Envelope bounds from Coulomb and oscillator tangents

(a) A particle in three dimensions has H = −∇² + V with V = ln(r² + 2) − 4/r (ħ²/2m = 1). E(n, ℓ) is the level with n radial nodes and angular momentum ℓ. Enclose E(0, 4), E(1, 5) and E(2, 1).
(b) As in (a), with V = 2 ln(r² + 2) − 4/r.
(c) As in (a), with V = 8 ln(r² + 2) − 4/r.

Bounds are rounded outwards (lower ones down, upper ones up). Percentage gaps come from the rounded numbers as printed.

(a) Here V′ = 4/r² + 2r/(r² + 2), and
  (r²V′)′ = 2r²(r² + 6)/(r² + 2)² ≥ 0
  (V′/r)′ = −4r/(r² + 2)² − 12/r⁴ ≤ 0
So V is convex in −1/r and concave in r². It lies above each tangent A − Z/r, with levels A − Z²/(2n + 2ℓ + 2)², and below each tangent B + ω²r², with levels B + ω(4n + 2ℓ + 3).

E(0, 4). The best Coulomb contact solves r³V′ = 50, near r = 4.27. At r = 9/2, Z = r²V′ = 1085/89 and A = V + rV′ = 162/89 + ln(89/4), so E ≥ 162/89 + ln(89/4) − (217/178)² > 3.43. For the oscillator r³V′ = 121/2 near 4.75. At r = 5, ω² = V′/(2r) = 179/3375 and B = V − rV′/2 = ln 27 − 287/135, so E ≤ ln 27 − 287/135 + 11√(179/3375) < 3.71.

E(1, 5). The best Coulomb contact solves r³V′ = 98, near r = 6.20. At r = 6, Z = r²V′ = 292/19 and A = V + rV′ = 36/19 + ln 38, so E ≥ 36/19 + ln 38 − (146/133)² > 4.32. For the oscillator r³V′ = 289/2 near 7.67. At r = 8, ω² = V′/(2r) = 161/8448 and B = V − rV′/2 = ln 66 − 227/132, so E ≤ ln 66 − 227/132 + 17√(161/8448) < 4.82.

E(2, 1). The best Coulomb contact solves r³V′ = 32, near r = 3.32. At r = 3, Z = r²V′ = 98/11 and A = V + rV′ = 18/11 + ln 11, so E ≥ 18/11 + ln 11 − (49/44)² = 767/1936 + ln 11 > 2.79. For the oscillator r³V′ = 169/2 near 5.72. At r = 6, ω² = V′/(2r) = 73/2052 and B = V − rV′/2 = ln 38 − 37/19, so E ≤ ln 38 − 37/19 + 13√(73/2052) < 4.15.

The bounds, and their gap as a share of the state's kinetic energy, are
level | lower | upper | numerical (uncertified) | kinetic energy (uncertified) | gap
E(0, 4) | 3.43 | 3.71 | 3.533 | 1.36 | 21%
E(1, 5) | 4.32 | 4.82 | 4.519 | 1.26 | 40%
E(2, 1) | 2.79 | 4.15 | 3.372 | 1.46 | 93%

(b) Here V′ = 4/r² + 4r/(r² + 2), and
  (r²V′)′ = 4r²(r² + 6)/(r² + 2)² ≥ 0
  (V′/r)′ = −8r/(r² + 2)² − 12/r⁴ ≤ 0
So V is convex in −1/r and concave in r².

E(0, 4). The best Coulomb contact solves r³V′ = 50, near r = 3.30. At r = 10/3, Z = r²V′ = 2708/177 and A = V + rV′ = 200/59 + 2 ln(118/9), so E ≥ 200/59 + 2 ln(118/9) − (1354/885)² > 6.19. For the oscillator r³V′ = 121/2 near 3.64. At r = 7/2, ω² = V′/(2r) = 3656/19551 and B = V − rV′/2 = 2 ln(57/4) − 1370/399, so E ≤ 2 ln(57/4) − 1370/399 + 11√(3656/19551) < 6.64.

E(1, 5). The best Coulomb contact solves r³V′ = 98, near r = 4.66. At r = 5, Z = r²V′ = 608/27 and A = V + rV′ = 100/27 + 2 ln 27, so E ≥ 100/27 + 2 ln 27 − (304/189)² > 7.70. For the oscillator r³V′ = 289/2 near 5.69. At r = 6, ω² = V′/(2r) = 127/2052 and B = V − rV′/2 = 2 ln 38 − 55/19, so E ≤ 2 ln 38 − 55/19 + 17√(127/2052) < 8.61.

E(2, 1). The best Coulomb contact solves r³V′ = 32, near r = 2.63. At r = 5/2, Z = r²V′ = 382/33 and A = V + rV′ = 100/33 + 2 ln(33/4), so E ≥ 100/33 + 2 ln(33/4) − (191/132)² > 5.15. For the oscillator r³V′ = 169/2 near 4.31. At r = 4, ω² = V′/(2r) = 41/288 and B = V − rV′/2 = 2 ln 18 − 59/18, so E ≤ 2 ln 18 − 59/18 + 13√(41/288) < 7.41.

The bounds, and their gap as a share of the state's kinetic energy, are
level | lower | upper | numerical (uncertified) | kinetic energy (uncertified) | gap
E(0, 4) | 6.19 | 6.64 | 6.379 | 2.29 | 20%
E(1, 5) | 7.70 | 8.61 | 8.113 | 2.24 | 41%
E(2, 1) | 5.15 | 7.41 | 6.267 | 2.38 | 95%

(c) Here V′ = 4/r² + 16r/(r² + 2), and
  (r²V′)′ = 16r²(r² + 6)/(r² + 2)² ≥ 0
  (V′/r)′ = −32r/(r² + 2)² − 12/r⁴ ≤ 0
So V is convex in −1/r and concave in r².

E(0, 4). The best Coulomb contact solves r³V′ = 50, near r = 1.99. At r = 2, Z = r²V′ = 76/3 and A = V + rV′ = 32/3 + 8 ln 6, so E ≥ 32/3 + 8 ln 6 − (38/15)² = 956/225 + 8 ln 6 > 18.58. For the oscillator r³V′ = 121/2 near 2.15. At r = 9/4, ω² = V′/(2r) = 107776/82377 and B = V − rV′/2 = 8 ln(113/16) − 2848/339, so E ≤ 8 ln(113/16) − 2848/339 + 11√(107776/82377) < 19.82.

E(1, 5). The best Coulomb contact solves r³V′ = 98, near r = 2.65. At r = 5/2, Z = r²V′ = 1132/33 and A = V + rV′ = 400/33 + 8 ln(33/4), so E ≥ 400/33 + 8 ln(33/4) − (566/231)² > 22.99. For the oscillator r³V′ = 289/2 near 3.15. At r = 3, ω² = V′/(2r) = 238/297 and B = V − rV′/2 = 8 ln 11 − 94/11, so E ≤ 8 ln 11 − 94/11 + 17√(238/297) < 25.86.

E(2, 1). The best Coulomb contact solves r³V′ = 32, near r = 1.66. At r = 3/2, Z = r²V′ = 284/17 and A = V + rV′ = 144/17 + 8 ln(17/4), so E ≥ 144/17 + 8 ln(17/4) − (71/34)² > 15.68. For the oscillator r³V′ = 169/2 near 2.48. At r = 5/2, ω² = V′/(2r) = 4528/4125 and B = V − rV′/2 = 8 ln(33/4) − 1396/165, so E ≤ 8 ln(33/4) − 1396/165 + 13√(4528/4125) < 22.05.

The bounds, and their gap as a share of the state's kinetic energy, are
level | lower | upper | numerical (uncertified) | kinetic energy (uncertified) | gap
E(0, 4) | 18.58 | 19.82 | 19.268 | 6.38 | 19%
E(1, 5) | 22.99 | 25.86 | 24.590 | 7.01 | 41%
E(2, 1) | 15.68 | 22.05 | 19.739 | 6.54 | 97%